Free energy of a spin-3/2 Heisenberg cluster of five sites

Quantum spins a, b, c, d, e of size 3/2 have H = ΣJ S·S′ = 2 (a·b + c·d) + a·e + b·e + c·e + d·e. With ħ and Boltzmann's constant 1, bound F = −T ln Z at T = 4.

Bounds are rounded outwards (lower ones down, upper ones up), and the gaps between them come from the printed numbers.

There are 4⁵ = 1024 states. With X = S(S + 1) = 15/4, the means mₙ of Hⁿ over them are m₁ = 0, m₂ = ΣJ²XX′/3 = (2×4×(15/4)² + 4×(15/4)²)/3 = 225/4 and, with two triangles, abe and cde, m₃ = (2/3)ΣΠ(JX) − ΣJ³XX′/6 = (2/3)(2×3375/32) − (1125/4)/6 = 375/4. Exact integer traces give the next ones as 253185/32, 589575/16, 202668015/128, 1588174875/128.

Adding angular momenta, 2 a·b ≥ −15/2, e·(a + b + c + d) ≥ −21/2 and 2 c·d ≥ −15/2, so H ≥ −51/2. Parallel spins give the ceiling 18.

Z/1024 is the mean over the spectrum of φ(x) = exp(−(1/4)x), whose derivatives alternate in sign. A Gauss, Radau or Lobatto rule replaces the spectrum by a few weighted nodes with the same first K moments. It fixes none, one or both of those two ends as nodes, and the others are the roots of an orthogonal polynomial. By Hermite's remainder it overestimates Z if it has a node at −51/2, and otherwise underestimates it.
K = 2: Radau gives (25/314) φ(−51/2) + (289/314) φ(75/34) ≈ 46.73 + 0.53, so F ≥ −43.149.
   Radau gives (144/169) φ(−25/8) + (25/169) φ(18) ≈ 1.861 + 0.002, so F ≤ −30.214.
K = 3: Lobatto gives 0.03152 φ(−51/2) + 0.8625 φ(−1.280) + 0.1060 φ(18) ≈ 18.50 + 1.19 + 0.001, so F ≥ −39.647.
   Gauss, from the roots of 12x² − 20x − 675, gives 0.55522 φ((5 − 5√82)/6) + 0.44478 φ((5 + 5√82)/6) ≈ 2.974 + 0.055, so F ≤ −32.158.
K = 4: Radau, from the roots of 101840x² − 502786x − 4993825, gives 0.009922 φ(−51/2) + 0.64258 φ(−4.9564) + 0.3475 φ(9.893) ≈ 5.824 + 2.219 + 0.029, so F ≥ −36.080.
   Radau, from the roots of 38040x² + 171696x − 1405075, gives 0.381651 φ(−8.73983) + 0.5659 φ(4.226) + 0.05244 φ(18) ≈ 3.3930 + 0.1967 + 0.0006, so F ≤ −32.838.
K = 5: Lobatto, from the roots of x² + 1.882x − 40.31, gives 0.0035748 φ(−51/2) + 0.46088 φ(−7.359) + 0.49166 φ(5.477) + 0.043881 φ(18) ≈ 2.098 + 2.901 + 0.125 + 0.0005, so F ≥ −34.263.
   Gauss, from the roots of x³ − 4.0047x² − 133.98x + 131.51, gives 0.26036 φ(−10.277) + 0.58065 φ(0.9606) + 0.15899 φ(13.32) ≈ 3.399 + 0.457 + 0.006, so F ≤ −33.130.
K = 6: Radau, from the roots of x³ − 7.44435x² − 117.002x + 300.181, gives 0.001368 φ(−51/2) + 0.33059 φ(−9.0807) + 0.54323 φ(2.3285) + 0.1248 φ(14.20) ≈ 0.803 + 3.200 + 0.304 + 0.004, so F ≥ −33.571.
   Radau, from the roots of x³ + 4.9077x² − 93.757x − 197.68, gives 0.17272 φ(−11.545) + 0.5120 φ(−1.986) + 0.2842 φ(8.623) + 0.03109 φ(18) ≈ 3.096 + 0.841 + 0.033 + 0.0003, so F ≤ −33.241.

Twenty traces took 0.4 s. Gaps are relative to −T ln 1024 − F, which is 5.56 at the last row's midpoint, and K = 11 is skipped.
K | F ≥ | F ≤ | gap
6 | −33.571 | −33.241 | 5.9%
7 | −33.345 | −33.271 | 1.3%
8 | −33.298 | −33.280 | 0.32%
9 | −33.2857 | −33.2825 | 0.058%
10 | −33.28353 | −33.28294 | 0.011%
12 | −33.283065 | −33.283048 | 0.00031%
13 | −33.2830525 | −33.2830504 | 3.8×10⁻⁵%
For the lower bound at K = 6, the bond-by-bond floor −30 gives −33.758, and the floor −15.51 from a certified diagonalization gives −33.339.

The susceptibility has χT = tr M²e^(−H/T)/Z, with M = ΣSᶻ. The same rules bound that trace, on the spectrum weighted by M², and it is divided by the opposite bound on Z. The mean of M² over all states is ΣX/3 = 25/4, that of M²H is (2/9)ΣJXX′ = 25, and higher powers of H give 7075/16, 73525/16, 10320425/128, 72453895/64. With K = 12:
T | F ≥ | F ≤ | χT ≥ | χT ≤
16 | −112.587 | −112.586 | 4.867 | 4.868
8 | −58.630 | −58.629 | 3.830 | 3.831
4 | −33.284 | −33.283 | 2.525 | 2.526
2 | −22.38 | −22.36 | 1.41 | 1.45
1 | −19.95 | −18.06 | 0.11 | 14.51